Is there a gap in a qutrit chain with the moves 11 ↔ 20 and 12 ↔ 21?

Each site of an infinite chain has the states |0⟩, |1⟩, |2⟩, and H = Σhᵢ, where hᵢ acts on 2 consecutive sites as P₁ + P₂ + (1/2)P₃, with orthogonal projectors on
P₁: 2|11⟩ − |20⟩
P₂: |12⟩ − |21⟩
P₃: the span of |01⟩, |10⟩, |22⟩
Bound Δ, the infimum of the positive spectrum over all finite defects and domain walls between zero-energy states.

All bounds are rounded outwards (lower ones down, upper ones up). The percentage width comes from the printed bounds, as does the percentage after “at least”, which is rounded down.

The moves conserve the count N(1) + 2N(2). Up to period 3, the repeating pattern on which no term acts is 0.

Upper bounds. H maps a finite defect in such patterns only to other shapes and positions of it, and any positive level among these is at least Δ. A search of hundreds of defects for low levels gave these examples:
- …000 102 000… and …000 1011 000… form a closed class, which stays in place. On it 5H = [[6,−2], [−2,14]]. Here the lowest level is (10 − 2√5)/5 ≤ 1.106.
- …000 1 000… cannot move. On it H = 1.
- …000 2 000… and …000 11 000… form a closed class, which stays in place. On it 5H = [[1,−2], [−2,9]]. Here the lowest level is (5 − 2√5)/5 ≤ 0.105573.

On 3 sites, h₁+h₂ splits the strings on which it acts into connected classes:
001 (and 3 more with this spectrum): 1/2
010 (and 2 more with this spectrum): 1
011 020 (and 1 more with this spectrum): [[13,−4], [−4,2]]/10, characteristic polynomial 10x² − 15x + 1, eigenvalues (15 − √185)/20, (15 + √185)/20
012 021: [[2,−1], [−1,1]]/2, characteristic polynomial 4x² − 6x + 1, eigenvalues (3 − √5)/4, (3 + √5)/4
111 120 201 210: [[16,−4,−4,0], [−4,7,0,−5], [−4,0,7,0], [0,−5,0,10]]/10, characteristic polynomial 200x⁴ − 800x³ + 1032x² − 479x + 64, eigenvalues 0.224, 0.582, 1.29, 1.91
112 121 202 211 220: [[13,−5,−4,0,0], [−5,10,0,−5,0], [−4,0,2,0,0], [0,−5,0,13,−4], [0,0,0,−4,7]]/10, characteristic polynomial 200x⁵ − 900x⁴ + 1370x³ − 815x² + 165x − 4, eigenvalues 0.0279, 0.355, 0.709, 1.47, …
122 212 221: [[2,−1,0], [−1,2,−1], [0,−1,2]]/2, characteristic polynomial (x − 1)(2x² − 4x + 1), eigenvalues (2 − √2)/2, 1, (2 + √2)/2

A short certificate, checked exactly, is M = 0.29{h₁,h₂} + 0.55{h₂,h₃} + 0.16{h₃,h₄} + 0.6{h₁,h₃} + 0.4{h₂,h₄} + {h₁,h₄} + ΣᵢΣ_P aᵢ(P) g(P) Pᵢ ≥ 0, where h = Σg(P) P:
projector | g | a₁, a₂, a₃, a₄ | g − Σa
P₁ | 1 | 0.13, 0.38, 0.33, 0.08 | 0.08
P₂ | 1 | 0, 0.4, 0.1, 0.42 | 0.08
P₃ | 1/2 | 0.01, 0.26, 0.14, 0.01 | 0.08
The anticommutators have total weight 1 at each distance up to 3, as in H², and farther terms commute and have products ≥ 0. So the translates of M add up to at most H² − 0.08H, and Δ ≥ 0.08.

Lower bounds. Let εₘ be the least nonzero level of m consecutive terms with open ends. Terms more than 1 apart commute, so their products are ≥ 0, and ‖h‖ ≤ 1. Squaring the block and adding its translates, as Knabe did, then gives Δ ≥ (mεₘ − 1)/(m − 1), which no length below makes positive. More flexibly, a semidefinite program makes Σᵢⱼhᵢhⱼ/(m − |i − j|) − γΣhᵢ/m + Y⊗1 − 1⊗Y ≥ 0 on the block, where Y acts on the excited states of m − 1 terms, within each class of strings that they connect. Over all translates Y cancels and only distant products are missing, so H² ≥ γH and Δ ≥ γ.
m | largest matrix | εₘ ≥ | in the class of | unknowns in Y | γ | seconds
2 | 5 | 0.0279 | 112 | 5 | fails (≈ −0.88) | 0.02
3 | 12 | 0.0699 | 0011 | 47 | 0.105572 | 0.1
4 | 30 | 0.0699 | 00011 | – | not run | 0.04
5 | 76 | 0.0699 | 000011 | – | not run | 0.1
6 | 196 | 0.0699 | 0000011 | – | not run | 0.3

What mattered at m = 3. Each version of that inequality is limited by a worst block state (uncertified), whose products at distance 0, 1, … add up to about the best γ, in units of its energy. With Y = 0 it has 25, 63, 12% of its energy on successive terms (averaged over degenerate states), whereas Y forces equal shares.
version | % of its energy in the leading parts of h | products by distance | γ
Y = 0 | P₃: 63, P₁: 37 | 0.686, −0.917, ≈0 | none
no products beyond distance 1 | P₃: 63, P₁: 37 | 0.683, −0.861 | none
full | P₁: 50, P₃: 50 | 0.750, −0.894, 0.250 | 0.105572

So 0.105572 ≤ Δ ≤ 0.105573, a width of under 0.001% of the upper bound. The level ε₆ ≤ 0.0700, with 21, 46, ≈0, ≈0, 23, 10% of its energy on successive terms (averaged over its degenerate states), lies at least 33% below Δ: the ends put it inside the bulk gap.